An expectation value from energy bounds for a hindered plane rotor

(a) A plane rotor has H = −d²/dθ² + V with V = −2 cos θ + 2 cos 2θ, on 2π-periodic functions and in units of its rotational constant. E₀ is its lowest energy among states odd in θ. Enclose ⟨cos θ⟩₀, the average in the eigenstate of energy E₀.
(b) As in (a), with V = −2 cos θ + 4 cos 2θ.
(c) As in (a), with V = −2 cos θ + 9 cos 2θ.

Bounds are rounded outwards (lower ones down, upper ones up). Gaps and percentages come from the rounded numbers as printed.

(a) Writing ψ = f(θ) sin θ turns H into −∇² + V on f, where ∇²f = f″ + 2f′ cot θ, with weight sin²θ, and V gains the constant 1. With c = cos θ ∈ [−1, 1] and the constant 1 included, V = 4c² − 2c − 1.

If H + λO ≥ e, then E₀ + λ⟨O⟩₀ ≥ e. With an upper bound on E₀, each sign of λ bounds ⟨O⟩₀ from one side. Here O = c. Take f = 1 + 3c/8 − 3c²/8, so that f′ = (3c/4 − 3/8) sin θ. Averaging over the normalized measure, ⟨cⁿ⁺²⟩/⟨cⁿ⟩ = (n + 1)/(n + 4) and odd moments vanish, so ⟨c²⟩ = 1/4, ⟨c⁴⟩ = 1/8 and ⟨c⁶⟩ = 5/64. Then
  norm = ⟨9c⁴/64 − 9c³/32 − 39c²/64 + 3c/4 + 1⟩ = 9/512 − 39/256 + 1 = 443/512
  kinetic = ⟨−9c⁴/16 + 9c³/16 + 27c²/64 − 9c/16 + 9/64⟩ = −9/128 + 27/256 + 9/64 = 45/256
  potential = ⟨9c⁶/16 − 45c⁵/32 − 129c⁴/64 + 9c³/2 + 199c²/64 − 11c/4 − 1⟩ = 45/1024 − 129/512 + 199/256 − 1 = −441/1024
and E₀ ≤ (45/256 − 441/1024)/(443/512) = −261/886 < −0.2945. That decimal is used below.

For real W(θ), integrating ‖f′ + Wf‖² by parts gives H = A†A + U, with A = d/dθ + W and U = V + div W − W², where div W = W′ + 2W cot θ. As A†A ≥ 0, H ≥ inf U, and a number lies under U if the difference can be written with no negative term.

With λ = 2/3, V becomes 4c² − 4c/3 − 1. For W = (3/10 − 13c/15) sin θ,
  div W = −52c²/15 + 9c/10 + 13/15 and W² = −169c⁴/225 + 13c³/25 + 119c²/180 − 13c/25 + 9/100
  U = 169c⁴/225 − 13c³/25 − 23c²/180 + 13c/150 − 67/300
  U + 1/4 = (169/225)(c² − 9c/26 − 1/6)² + 22c²/675 + 47/8100 ≥ 0
so H + (2/3)O ≥ −1/4 = −0.25. Hence ⟨O⟩₀ ≥ (−1/4 + 0.2945)/(2/3) = 267/4000 > 0.066.

With λ = −2/3, V becomes 4c² − 8c/3 − 1. For W = (23/40 − 33c/40) sin θ,
  div W = −33c²/10 + 69c/40 + 33/40 and W² = −1089c⁴/1600 + 759c³/800 + 7c²/20 − 759c/800 + 529/1600
  U = 1089c⁴/1600 − 759c³/800 + 7c²/20 + 17c/2400 − 809/1600
  U + 51/100 = (1089/1600)c²(c − 23/33)² + (31/1600)(c + 17/93)² + 26/6975 ≥ 0
so H − (2/3)O ≥ −51/100 = −0.51. Hence ⟨O⟩₀ ≤ (−51/100 + 0.2945)/(−2/3) = 1293/4000 < 0.324.

So 0.066 ≤ ⟨cos θ⟩₀ ≤ 0.324, a gap of 60% of the observable's standard deviation (0.429). Numerically (uncertified) ⟨cos θ⟩₀ ≈ 0.1891. On the same scale the lower bound misses it by 29%, and the upper by 31%.

(b) With c = cos θ ∈ [−1, 1] and the constant 1 included, V = 8c² − 2c − 3.

Take f = 1 + 3c/10 − 3c²/5, so that f′ = (6c/5 − 3/10) sin θ. Averaging over the normalized measure, ⟨cⁿ⁺²⟩/⟨cⁿ⟩ = (n + 1)/(n + 4) and odd moments vanish, so ⟨c²⟩ = 1/4, ⟨c⁴⟩ = 1/8 and ⟨c⁶⟩ = 5/64. Then
  norm = ⟨9c⁴/25 − 9c³/25 − 111c²/100 + 3c/5 + 1⟩ = 9/200 − 111/400 + 1 = 307/400
  kinetic = ⟨−36c⁴/25 + 18c³/25 + 27c²/20 − 18c/25 + 9/100⟩ = −9/50 + 27/80 + 9/100 = 99/400
  potential = ⟨72c⁶/25 − 18c⁵/5 − 231c⁴/25 + 81c³/10 + 1013c²/100 − 19c/5 − 3⟩ = 9/40 − 231/200 + 1013/400 − 3 = −559/400
and E₀ ≤ (99/400 − 559/400)/(307/400) = −460/307 < −1.498. That decimal is used below.

With λ = 2, V becomes 8c² − 3. For W = −(8c/5) sin θ,
  div W = 8/5 − 32c²/5 and W² = 64c²/25 − 64c⁴/25
  U = 64c⁴/25 − 24c²/25 − 7/5
  U + 3/2 = 64c⁴/25 − 24c²/25 + 1/10 = (64/25)(c² − 3/16)² + 1/100 ≥ 0
so H + 2O ≥ −3/2 = −1.5. Hence ⟨O⟩₀ ≥ (−3/2 + 1.498)/2 = −1/1000 = −0.001.

With λ = −2, V becomes 8c² − 4c − 3. For W = (11/16 − 3c/2) sin θ,
  div W = −6c² + 33c/16 + 3/2 and W² = −9c⁴/4 + 33c³/16 + 455c²/256 − 33c/16 + 121/256
  U = 9c⁴/4 − 33c³/16 + 57c²/256 + c/8 − 505/256
  U + 397/200 = (9/4)(c² − 11c/24 − 1/16)² + (1/32)(c − 1/16)² + 703/204800 ≥ 0
so H − 2O ≥ −397/200 = −1.985. Hence ⟨O⟩₀ ≤ (−397/200 + 1.498)/(−2) = 487/2000 < 0.244.

So −0.001 ≤ ⟨cos θ⟩₀ ≤ 0.244, a gap of 61% of the observable's standard deviation (0.399). Numerically (uncertified) ⟨cos θ⟩₀ ≈ 0.1273. On the same scale the lower bound misses it by 32%, and the upper by 29%.

(c) With c = cos θ ∈ [−1, 1] and the constant 1 included, V = 18c² − 2c − 8.

Take f = 1 − c², so that f′ = 2c sin θ. Averaging over the normalized measure, ⟨cⁿ⁺²⟩/⟨cⁿ⟩ = (n + 1)/(n + 4) and odd moments vanish, so ⟨c²⟩ = 1/4, ⟨c⁴⟩ = 1/8 and ⟨c⁶⟩ = 5/64. Then
  norm = ⟨c⁴ − 2c² + 1⟩ = 1/8 − 1/2 + 1 = 5/8
  kinetic = ⟨−4c⁴ + 4c²⟩ = −1/2 + 1 = 1/2
  potential = ⟨18c⁶ − 2c⁵ − 44c⁴ + 4c³ + 34c² − 2c − 8⟩ = 45/32 − 11/2 + 17/2 − 8 = −115/32
and E₀ ≤ (1/2 − 115/32)/(5/8) = −99/20 = −4.95.

With λ = 2, V becomes 18c² − 8. For W = (−19c³/20 − 59c/20) sin θ,
  div W = −57c⁴/10 − 179c²/20 + 59/20 and W² = −361c⁸/400 − 1881c⁶/400 − 1239c⁴/400 + 3481c²/400
  U = 361c⁸/400 + 1881c⁶/400 − 1041c⁴/400 + 139c²/400 − 101/20
  U + 101/20 = (361/400)c⁴(c² − 1/3)² + (6811/1296)c²(c² − 9/35)² + 79c⁶/1620 ≥ 0
so H + 2O ≥ −101/20 = −5.05. Hence ⟨O⟩₀ ≥ (−101/20 + 4.95)/2 = −1/20 = −0.05.

With λ = −4, V becomes 18c² − 6c − 8. For W = (18/25 − 14c/5) sin θ,
  div W = −56c²/5 + 54c/25 + 14/5 and W² = −196c⁴/25 + 504c³/125 + 4576c²/625 − 504c/125 + 324/625
  U = 196c⁴/25 − 504c³/125 − 326c²/625 + 24c/125 − 3574/625
  U + 29/5 = (196/25)(c² − 9c/35 − 1/12)² + (4/15)(c − 27/100)² + 217/28125 ≥ 0
so H − 4O ≥ −29/5 = −5.8. Hence ⟨O⟩₀ ≤ (−29/5 + 4.95)/(−4) = 17/80 < 0.213.

So −0.050 ≤ ⟨cos θ⟩₀ ≤ 0.213, a gap of 77% of the observable's standard deviation (0.342). Numerically (uncertified) ⟨cos θ⟩₀ ≈ 0.0625. On the same scale the lower bound misses it by 33%, and the upper by 44%.